Two-electron density-matrix bounds for isoxazole (C₃H₃NO) with C1–H1 at 2.1 Å, (8e, 8o)

The model geometry is planar Cs, with these bond lengths in Å: C1–C2 1.41; C1–C3 1.36; C2–N 1.30; N–O 1.35; C3–O 1.33; C1–H1 1.07; C2–H2 1.07; C3–H3 1.07. Angles: C3–C1–C2 103°, N–C2–C1 111°, H1–C1–C2 128°, H2–C2–C1 129°, H3–C3–C1 133°. From there C1–H1 is set to 2.1 Å, the pieces moving rigidly. H is the Coulomb Hamiltonian of 8 electrons in the 8 natural orbitals of a ¹A′ CASSCF/6-31G solution, with 14 inner orbitals (13 a′, 1 a″) kept full. This finite model is defined by its integrals in double precision, and its lower bounds say nothing about the continuum.

Orbitals (Cs labels; main atomic weights):
1 (a′): σ(C1–C3); C3 2p 36%, C1 2p 34%
2 (a″): π(C–C); C1 2p 42%, C2 2p 32%
3 (a″): π(C2–N, C1–C3); N 2p 45%, C3 2p 27%
4 (a′): σ(C1–H1); H1 1s 48%, C1 2p 38%
5 (a′): σ*(C1–H1); H1 1s 52%, C1 2p 32%
6 (a″): π*(C–N, N–O, C–O); N 2p 34%, C3 2p 26%, C2 2p 24%
7 (a″): π*(C–C); C1 2p 42%, C2 2p 26%, C3 2p 23%
8 (a′): σ*(C1–C3); C1 2p 33%, C3 2p 25%, C3 2s 24%

The determinant Φ with occupations |22220000⟩ lies at −244.2572 hartree. E is H's lowest singlet eigenvalue, in millihartree (mEh) from there, and −E will be called the correlation energy. How closely does each positivity condition bound E, and what does it forbid?

Energy bounds are rounded outwards (lower ones down, upper ones up). The gaps and percentages that follow come from the printed numbers, and are rounded down where marked ≥.

⟨H⟩ is linear in the one- and two-electron density matrices (the moments), so its minimum under conditions that every state obeys is a lower bound, here certified in interval arithmetic. The minimizing moments are called the optimum. With annihilators a, occupations n = a†a and their total N, ⟨B†B⟩ ≥ 0 for any linear combination B of monomials aa (D), a†a† (Q) or a†a (G). For aaa (T1) or a†aa (T2), the three-electron terms cancel in ⟨B†B + BB†⟩ ≥ 0. The moments are spin-invariant, and obey the sum rules ⟨X(N − 8)⟩ = ⟨XS_z⟩ = 0 for X = 1 or a†a. So the 8 electrons form 10 singlet and 18 triplet pairs, as do the 8 holes. The 580 distinct moments fill blocks of these sizes.
operators | A′ | A″
D, Q, spin 0 | 20 | 16
D, Q, spin 1 | 12 | 16
G, spin 0 | 32 | 32
G, spin 1 | 32 | 32
T1, spin 1/2 | 84 | 84
T1, spin 3/2 | 28 | 28
T2, spin 1/2 | 256 | 256
T2, spin 3/2 | 112 | 112

H couples Φ by V = 181 mEh to a function with occupations |22202000⟩ that lies Δ = 393 above it, so those two alone reach about Δ/2 − √(V² + Δ²/4) = −71. Full CI (900 ¹A′ functions) gives a state Ψ with the leading weights |22220000⟩ 0.787, |22202000⟩ 0.114, |22020200⟩ 0.026, |21120110⟩ 0.021, |20220020⟩ 0.0070, |21211010⟩ 0.0046 and occupations 1.980, 1.934, 1.893, 1.739, 0.262, 0.105, 0.068, 0.019. Ψ proves E ≤ −166.338 and is numerically exact, so a lower bound's gap to that is its own slack. Among cheaper upper bounds, CISD (81 functions) gives −146.5, CISDT (289 functions) gives −147.4 and CISDTQ (611 functions) gives −165.43.

In the ladder, Pauli caps each spin orbital at one electron. An eigenvalue is the least value of a condition's mean square over B with coefficients of norm 1, and the last column has those below −10⁻⁵ of the next two conditions, at each optimum.
conditions | E ≥ | gap | gap over −E | seconds | eigenvalues
D | −3384 | 3217.662 | 1934% | 0.1 | Q −3.0, G −12
D+Pauli | −2258 | 2091.662 | 1257% | 0.1 | Q −1.0, G −5.5
DQ | −697 | 530.662 | 319% | 0.2 | G −2.1, T1 −0.49
DG | −186.7 | 20.362 | 12% | 0.3 | Q −0.067, T1 −0.066
DQG | −181.88 | 15.542 | 9.3% | 0.3 | T1 −0.012, T2 −0.020
DQG+T1 | −171.40 | 5.062 | 3.0% | 0.7 | T2 −0.0055
DQG+T2 | −166.981 | 0.643 | 0.39% | 5.5 | T1 −0.00004
DQG+T1+T2 | −166.978 | 0.640 | 0.38% | 5.6 | –

D alone lets orbital 1 [σ(C1–C3)] hold 3.72 electrons, and Pauli closes 35% of the D gap.

The D+Pauli optimum violates Q, for example on orbital 1 [σ(C1–C3)]. For B = a†₁↑a†₁↓, B†B = (1−n₁↑)(1−n₁↓) = 1 − n₁↑ − n₁↓ + n₁↑n₁↓ has the mean 0.004 in Ψ, but −0.999 in that optimum. In all, Q closes 75% of the D+Pauli gap. Imposing this inequality alone gives E ≥ −1978, or 18% of the gain from Q.

The DQ optimum violates G, for example on orbitals 1 [σ(C1–C3)], 4 [σ(C1–H1)] and 5 [σ*(C1–H1)]. Take B₁ = a†₅↑a₁↓ and B₂ = a†₄↑a₁↓.
rounded mean of | Ψ | DQ
B₁†B₁ = n₁↓(1−n₅↑) = n₁↓ − n₁↓n₅↑ | 0.861 | 0.077
B₂†B₂ = n₁↓(1−n₄↑) = n₁↓ − n₁↓n₄↑ | 0.129 | −0.023
B₁†B₂ = −n₁↓a†₄↑a₅↑ | 0.000 | 0.440
The last column's −0.023 for B₂ is already impossible, and the cross term makes it worse. For B = B₁ − B₂, ⟨B†B⟩ = 0.077 − 0.023 − 2×0.440 = −0.826, against 0.990 in Ψ. In all, G closes 97% of the DQ gap. Imposing this 2×2 block alone gives E ≥ −692, or 1.0% of the gain from G. All of G on these 3 orbitals gives E ≥ −663, or 6.6% of that gain.

The DG optimum violates Q, for example on orbitals 1 [σ(C1–C3)], 4 [σ(C1–H1)] and 5 [σ*(C1–H1)]. Take B₁ = a†₅↑a†₅↓, B₂ = a†₄↑a†₄↓ and B₃ = a†₁↑a†₁↓.
rounded mean of | Ψ | DG
B₁†B₁ = (1−n₅↑)(1−n₅↓) = 1 − n₅↑ − n₅↓ + n₅↑n₅↓ | 0.864 | 0.846
B₂†B₂ = (1−n₄↑)(1−n₄↓) = 1 − n₄↑ − n₄↓ + n₄↑n₄↓ | 0.125 | 0.124
B₃†B₃ = (1−n₁↑)(1−n₁↓) = 1 − n₁↑ − n₁↓ + n₁↑n₁↓ | 0.004 | 0.007
B₁†B₂ = a₅↓a₅↑a†₄↑a†₄↓ = a†₄↑a†₄↓a₅↓a₅↑ | −0.329 | −0.334
B₁†B₃ = a₅↓a₅↑a†₁↑a†₁↓ = a†₁↑a†₁↓a₅↓a₅↑ | −0.007 | −0.062
B₂†B₃ = a₄↓a₄↑a†₁↑a†₁↓ = a†₁↑a†₁↓a₄↓a₄↑ | 0.003 | −0.005
For B = B₁ + 2B₂ + 2B₃, the last column gives ⟨B†B⟩ = 0.846 + 4×0.124 + 4×0.007 − 4×0.334 − 4×0.062 − 8×0.005 = −0.254, against 0.060 in Ψ. In all, Q closes 24% of the DG gap. Imposing this 3×3 block alone gives E ≥ −185.88, or 17% of the gain from Q. All of Q on these 3 orbitals gives E ≥ −185.00, or 35% of that gain.

The DQG optimum violates T1, for example on orbitals 2 [π(C–C)], 3 [π(C2–N, C1–C3)] and 6 [π*(C–N, N–O, C–O)]. Take B₁ = a₆↓a₃↑a₂↑ and B₂ = a₆↑a₃↓a₂↑ (braces are anticommutators).
rounded mean of | Ψ | DQG
{B₁†, B₁} = n₂↑n₃↑n₆↓ + (1−n₂↑)(1−n₃↑)(1−n₆↓) = 1 − n₂↑ − n₃↑ − n₆↓ + n₂↑n₃↑ + n₂↑n₆↓ + n₃↑n₆↓ | 0.004 | 0.003
{B₂†, B₂} = n₂↑n₃↓n₆↑ + (1−n₂↑)(1−n₃↓)(1−n₆↑) | 0.008 | −0.001
{B₁†, B₂} = [n₂↑ + (1−n₂↑)]a†₃↑a†₆↓a₆↑a₃↓ = a†₃↑a†₆↓a₆↑a₃↓ | 0.004 | 0.005
The last column's −0.001 for B₂ is already impossible, and the cross term makes it worse. For B = B₁ − B₂, ⟨B†B + BB†⟩ = 0.003 − 0.001 − 2×0.005 = −0.008, against 0.004 in Ψ. In all, T1 closes 67% of the DQG gap. Imposing this 2×2 block alone gives E ≥ −181.64, or 2.3% of the gain from T1. All of T1 on these 3 orbitals gives E ≥ −181.49, or 3.7% of that gain.

The DQG optimum violates T2, for example on orbitals 2 [π(C–C)], 4 [σ(C1–H1)], 5 [σ*(C1–H1)] and 7 [π*(C–C)]. Take B₁ = a†₇↓a₅↓a₅↑ and B₂ = a†₂↑a₅↑a₄↑.
rounded mean of | Ψ | DQG
{B₁†, B₁} = n₅↑n₅↓(1−n₇↓) + (1−n₅↑)(1−n₅↓)n₇↓ = n₇↓ + n₅↑n₅↓ − n₅↑n₇↓ − n₅↓n₇↓ | 0.147 | 0.141
{B₂†, B₂} = (1−n₂↑)n₄↑n₅↑ + n₂↑(1−n₄↑)(1−n₅↑) | 0.005 | 0.002
{B₁†, B₂} = −[n₅↑ + (1−n₅↑)]a†₂↑a†₅↓a₇↓a₄↑ = −a†₂↑a†₅↓a₇↓a₄↑ | −0.018 | −0.027
In the last column the cross term's size exceeds the Cauchy–Schwarz limit √(0.141×0.002) = 0.017. For B = B₁ + 4B₂, ⟨B†B + BB†⟩ = 0.141 + 16×0.002 − 8×0.027 = −0.043, against 0.083 in Ψ. In all, T2 closes 96% of the DQG gap. Imposing this 2×2 block alone gives E ≥ −181.78, or 0.7% of the gain from T2. All of T2 on these 4 orbitals gives E ≥ −181.19, or 4.6% of that gain.

The DQG+T1 optimum violates T2, for example on orbitals 1 [σ(C1–C3)], 2 [π(C–C)], 3 [π(C2–N, C1–C3)], 4 [σ(C1–H1)] and 8 [σ*(C1–C3)]. Take B₁ = a†₂↓a₃↑a₂↑, B₂ = a†₈↓a₈↑a₂↑, B₃ = a†₁↓a₂↑a₁↑ and B₄ = a†₄↓a₄↑a₂↑.
rounded mean of | Ψ | DQG+T1
{B₁†, B₁} = n₂↑(1−n₂↓)n₃↑ + (1−n₂↑)n₂↓(1−n₃↑) = n₂↓ − n₂↑n₂↓ + n₂↑n₃↑ − n₂↓n₃↑ | 0.00840 | 0.01001
{B₂†, B₂} = n₂↑n₈↑(1−n₈↓) + (1−n₂↑)(1−n₈↑)n₈↓ | 0.00633 | 0.00669
{B₃†, B₃} = n₁↑(1−n₁↓)n₂↑ + (1−n₁↑)n₁↓(1−n₂↑) | 0.00393 | 0.00365
{B₄†, B₄} = n₂↑n₄↑(1−n₄↓) + (1−n₂↑)(1−n₄↑)n₄↓ | 0.00236 | 0.00151
{B₁†, B₂} = [n₂↑ + (1−n₂↑)]a†₃↑a†₈↓a₈↑a₂↓ = a†₃↑a†₈↓a₈↑a₂↓ | −0.00074 | −0.00075
{B₁†, B₃} = −[n₂↑ + (1−n₂↑)]a†₁↓a†₃↑a₂↓a₁↑ = −a†₁↓a†₃↑a₂↓a₁↑ | −0.00142 | −0.00200
{B₁†, B₄} = [n₂↑ + (1−n₂↑)]a†₃↑a†₄↓a₄↑a₂↓ = a†₃↑a†₄↓a₄↑a₂↓ | 0.00188 | 0.00203
{B₂†, B₃} = −[n₂↑ + (1−n₂↑)]a†₁↓a†₈↑a₈↓a₁↑ = −a†₁↓a†₈↑a₈↓a₁↑ | 0.00364 | 0.00375
{B₂†, B₄} = [n₂↑ + (1−n₂↑)]a†₄↓a†₈↑a₈↓a₄↑ = a†₄↓a†₈↑a₈↓a₄↑ | −0.00013 | −0.00012
{B₃†, B₄} = −[n₂↑ + (1−n₂↑)]a†₁↑a†₄↓a₄↑a₁↓ = −a†₁↑a†₄↓a₄↑a₁↓ | 0.00049 | 0.00094
For B = 2B₁ − 3B₂ + 5B₃ − 6B₄, the last column gives ⟨B†B + BB†⟩ = 4×0.01001 + 9×0.00669 + 25×0.00365 + 36×0.00151 + 12×0.00075 − 20×0.00200 − 24×0.00203 − 30×0.00375 − 36×0.00012 − 60×0.00094 = −0.00708, against 0.06586 in Ψ. In all, T2 closes 87% of the DQG+T1 gap. Imposing this 4×4 block alone gains next to nothing. All of T2 on these 5 orbitals gives E ≥ −171.30, or 2.3% of the gain from T2.

The optima's moments, here and above, are uncertified. In this selection, n with no arrow counts both spins, and S is an orbital's spin.
rounded mean of | Ψ | DQG+T1+T2 | DQG+T1 | DQG | DQ
n₁ | 1.980 | 1.980 | 1.978 | 1.976 | 1.393
n₂ | 1.934 | 1.933 | 1.929 | 1.917 | 1.349
n₃ | 1.893 | 1.891 | 1.885 | 1.877 | 1.076
n₄ | 1.739 | 1.738 | 1.738 | 1.734 | 1.015
n₅ | 0.262 | 0.263 | 0.268 | 0.276 | 0.986
n₆ | 0.105 | 0.106 | 0.111 | 0.116 | 0.941
n₇ | 0.068 | 0.070 | 0.071 | 0.081 | 0.634
n₈ | 0.019 | 0.020 | 0.020 | 0.023 | 0.607
a†₅↑a†₅↓a₄↓a₄↑ | −0.329 | −0.328 | −0.328 | −0.333 | −0.032
a†₆↑a†₆↓a₃↓a₃↑ | −0.171 | −0.171 | −0.178 | −0.188 | 0.072
a†₇↑a†₇↓a₂↓a₂↑ | −0.093 | −0.093 | −0.097 | −0.116 | −0.071
S₂·S₃ | −0.017 | −0.017 | −0.016 | −0.010 | 0.089
S₆·S₇ | −0.016 | −0.016 | −0.015 | −0.006 | 0.051

So −166.978 ≤ E ≤ −166.338. CISD provably holds at least 146.5/181.88 ≥ 80.5% of the correlation energy by DQG, and 146.5/166.978 ≥ 87.7% by DQG+T1+T2.